A donor in a square quantum well in a strong magnetic field

A unit charge sits at the origin, and the electron is kept to −0.5 < z < 0.5 by hard walls, with no image forces. In effective atomic units the nonrelativistic electron has H = ½(p + A)² − 100 − 1/r, with A = 100(−y, x, 0), so B = 200, and the lowest Landau level is at 0. In the 3D continuum, enclose E, the lowest level with L_z = −2.

Bounds, including those on constants and percentages, are rounded outwards (lower ones down, upper ones up), as are the least and greatest depths. Gaps and percentages come from the printed numbers.

Binding is measured from the empty well's lowest level, ½π² ≈ 4.934802.

The Landau level n costs 200n. Let Vₙ(z) be the attraction's element between levels 0 and n. A unit charge at the origin has V₀ = 10·[(3 − 4ζ² + 4ζ⁴)g + 6ζ − 4ζ³]/8, with ζ = 10·|z| and g = √π exp(ζ²) erfc ζ. That peaks at (3/8)√(100π) ≤ 6.65, where (Vₙ/V₀)² = 1/12, 3/128 and 5/512 for n = 1, 2, 3, and falls as 1/|z| − 0.015/|z|³. On n ≥ 1, a computed matrix norm gives 1/r ≤ 0.53n√B, so the attraction and E use at most 0.53/√200 + 4.9349/200 ≤ 0.063 of those levels' cost. Completing the square on them puts E between the lowest levels of the 1D wells V₀ and
  W = V₀ + Y/0.937,  Y = Σ Vₙχₙ over all n ≥ 1.
Freezing z gives χₙ = Vₙ/(200n), and Schur's test allows the smoothed χₙ = (200n + ½p_z²)⁻¹Vₙ, taken on the whole line. The table's Y is summed from unrounded Vₙ.
z | axial attraction | V₀ | V₁ | V₂ | frozen Y | smoothed Y
0 | ∞ | 6.65 | 1.92 | 1.0 | 0.022 | 0.018
0.05 | 20.0 | 6.19 | 1.57 | 0.73 | 0.014 | 0.013
0.1 | 10.0 | 5.34 | 1.04 | 0.39 | 0.0059 | 0.0060
0.2 | 5.00 | 3.86 | 0.425 | 0.097 | 9.3e-4 | 0.0011
0.4 | 2.50 | 2.30 | 0.0985 | 0.0095 | 4.9e-5 | 5.6e-5

The nodes of u″ = −q²u, q² = 2(depth + ε), count the levels below ε. Take ε = −0.07 with the frozen W's greatest depth in each step, and ε = 0.38 with V₀'s least. Start from u′(0) = 0, by symmetry, and carry q and u′/u unrounded.
z | greatest | q | final u′/u | least | q | final u′/u
0 to 0.04 | 6.68 | 3.64 | −0.533 | 6.33 | 3.66 | −0.541
0.04 to 0.06 | 6.36 | 3.55 | −0.793 | 6.03 | 3.58 | −0.806
0.06 to 0.08 | 6.05 | 3.46 | −1.05 | 5.68 | 3.48 | −1.07
0.08 to 0.11 | 5.71 | 3.36 | −1.43 | 5.16 | 3.33 | −1.45
0.11 to 0.13 | 5.18 | 3.20 | −1.69 | 4.83 | 3.23 | −1.70
0.13 to 0.16 | 4.85 | 3.09 | −2.08 | 4.38 | 3.09 | −2.10
0.16 to 0.19 | 4.4 | 2.94 | −2.50 | 3.97 | 2.95 | −2.52
0.19 to 0.22 | 3.99 | 2.80 | −2.95 | 3.62 | 2.83 | −2.99
0.22 to 0.27 | 3.64 | 2.67 | −3.89 | 3.14 | 2.65 | −3.93
0.27 to 0.33 | 3.16 | 2.49 | −5.58 | 2.69 | 2.48 | −5.64
0.33 to 0.5 | 2.7 | 2.29 | −16400 | 1.89 | 2.13 | 2000 (after a node)
With 0 and 1 nodes in z > 0, −0.07 ≤ E ≤ 0.38.

With fine steps, and χ₁ to χ_N smoothed and used in the trial f(z)(|0⟩ + Σχₙ|n⟩):
N | lower | upper | gap/binding | seconds
0 | 0.1298 | 0.1375 | 0.16% | 0.1
1 | 0.1304 | 0.1321 | 0.035% | 0.1
3 | 0.13054 | 0.13129 | 0.016% | 0.1
10 | 0.13055 | 0.13121 | 0.014% | 0.1
40 | 0.13055 | 0.13120 | 0.014% | 0.1
Relative gaps use the electron's binding energy at the best upper bound, 4.803602. The adiabatic approximation, which keeps V₀ alone, has its level between 0.13731 and 0.13746. So the fine steps account for a gap of at most 0.0032%, and that approximation misses between 0.12% and 0.15% of the binding.

The adiabatic state has ⟨V₀⟩ ≈ 4.84 and √⟨z²⟩ ≈ 0.174 (uncertified), and rms distance from the axis √(6/200) ≈ 0.173.

Varying the lower wall's z at fixed width:
lower wall's z | lower | upper
0 | 2.77025 | 2.77051
−0.125 | 2.00873 | 2.00915
−0.25 | 1.08414 | 1.08469
−0.375 | 0.38065 | 0.38127
−0.5 | 0.13055 | 0.13120